A waveguide of width 3 with two bulges

x | 0 | 1 | 7 | 10 | 11 | 13 | 19 | 23 | 25 | 31
ceiling | 3 | 4 | 4 | 3 | 3 | 1 | 2 | 0 | 3 | 2
floor | 0 | 0 | 0 | −1 | 0 | −1 | −1 | −1 | −1 | −1

Two hard walls run straight between these heights, and level beyond them. Bound the eigenvalues λₙ of −∇² below the continuum.

Bounds are rounded outwards (lower ones down, upper ones up), and all levels with the potential V are rounded down. Gaps and percentages come from the printed numbers.

The continuum's edge is π²/9 = 1.096623. A cross-section of width w costs at least V = π²/w², so the lowest level of −f″ + Vf is a lower bound. Trial states f(x) times the local transverse ground state instead see W = V + (π²(a² + ab + b²)/3 + (a − b)²/4)/w², where a and b are the floor's and ceiling's slopes. So every level of −f″ + Wf is an upper bound (Born–Huang).

x | w | a, b | Ww²
0 to 1 | 3 to 4 | 0, 1 | 4π²/3 + 1/4 = 13.41
1 to 7 | 4 | 0, 0 | π² = 9.870
7 to 10 | 4 | −1/3, −1/3 | 10π²/9 = 10.97
10 to 11 | 4 to 3 | 1, 0 | 4π²/3 + 1/4 = 13.41
11 to 13 | 3 to 2 | −1/2, −1 | 19π²/12 + 1/16 = 15.69
13 to 19 | 2 to 3 | 0, 1/6 | 109π²/108 + 1/144 = 9.968
19 to 23 | 3 to 1 | 0, −1/2 | 13π²/12 + 1/16 = 10.75
23 to 25 | 1 to 4 | 0, 3/2 | 7π²/4 + 9/16 = 17.83
25 to 31 | 4 to 3 | 0, −1/6 | 109π²/108 + 1/144 = 9.968

At the energy edge − κ², the solution that decays on the left starts with f′/f = κ. By Sturm, a level lies lower exactly if f has a node or ends with f′/f < −κ. In unit steps, integrate with each step's least V at κ = 0.66, and with its largest W at κ = 0.62. The integration carries unrounded values.

to x | w there | least V | f′/f | largest W | f′/f
1 | 4 | 0.617 | 0.368 | 1.490 | 0.831
2 | 4 | 0.617 | 0.235 | 0.617 | 0.394
3 | 4 | 0.617 | 0.154 | 0.617 | 0.210
4 | 4 | 0.617 | 0.094 | 0.617 | 0.092
5 | 4 | 0.617 | 0.045 | 0.617 | −0.006
6 | 4 | 0.617 | 0.0003 | 0.617 | −0.106
7 | 4 | 0.617 | −0.045 | 0.617 | −0.229
8 | 4 | 0.617 | −0.094 | 0.685 | −0.333
9 | 4 | 0.617 | −0.153 | 0.685 | −0.542
10 | 4 | 0.617 | −0.234 | 0.685 | −1.258
11 | 3 | 0.617 | −0.366 | 1.490 | node
12 | 5/2 | 1.097 | 0.023 | 2.510 | –
13 | 2 | 1.579 | 0.723 | 3.922 | –
14 | 13/6 | 2.102 | 1.148 | 2.492 | –
15 | 7/3 | 1.813 | 1.082 | 2.123 | –
16 | 5/2 | 1.579 | 0.975 | 1.831 | –
17 | 8/3 | 1.388 | 0.874 | 1.595 | –
18 | 17/6 | 1.229 | 0.779 | 1.402 | –
19 | 3 | 1.097 | 0.690 | 1.242 | –
20 | 5/2 | 1.097 | 0.668 | 1.721 | –
21 | 2 | 1.579 | 0.909 | 2.689 | –
22 | 3/2 | 2.467 | 1.309 | 4.780 | –
23 | 1 | 4.386 | 1.915 | 10.755 | –
24 | 5/2 | 1.579 | 1.057 | 17.834 | –
25 | 4 | 0.617 | 0.488 | 2.853 | –
26 | 23/6 | 0.617 | 0.296 | 0.678 | –
27 | 11/3 | 0.672 | 0.237 | 0.741 | –
28 | 7/2 | 0.734 | 0.250 | 0.814 | –
29 | 10/3 | 0.806 | 0.314 | 0.897 | –
30 | 19/6 | 0.888 | 0.406 | 0.994 | –
31 | 3 | 0.984 | 0.511 | 1.108 | –

The first ends above −0.66 with no node, so no level is below 0.6610. The second has a node, so λ₁ ≤ 0.7123. These and finer steps give these levels, where with V only the first is a bound:

step | levels with V | with W
1 | 0.6686, 0.8199, 0.8418, 1.0483 | 0.7099, 0.9533, 1.0014
1/4 | 0.6745, 0.8416, 0.8862, 1.0817 | 0.7028, 0.9242, 0.9542
1/32 | 0.6765, 0.8488, 0.9002, 1.09070 | 0.7011, 0.9170, 0.9418

Cutting off a lead 1.5 widths down with a Robin wall of coefficient κ leaves a tail that costs at least its threshold minus κ². So λₙ is at least the smaller of that and the cut region's n-th level, which finite elements bound by Lehmann–Goerisch. The same functions, with tails that decay at the rate κ, give upper bounds. Binding is the edge minus the upper bound.

n | κ | lower | upper | binding/edge | gap/binding
1 | 0.6347 | 0.693639 | 0.693641 | 36.7% | 0.00050%
2 | 0.4525 | 0.891772 | 0.891777 | 18.7% | 0.0024%
3 | 0.406 | 0.931682 | 0.931684 | 15.0% | 0.0012%

Neumann cuts at x = 0 and 31 leave level 4 at or above 1.134, so exactly three levels lie below the edge. Of the binding energies of the first three, in steps of 1/32, V gives 104%, 121% and 119%, and W gives 98%, 88% and 94%. The stepped V also has one spurious level.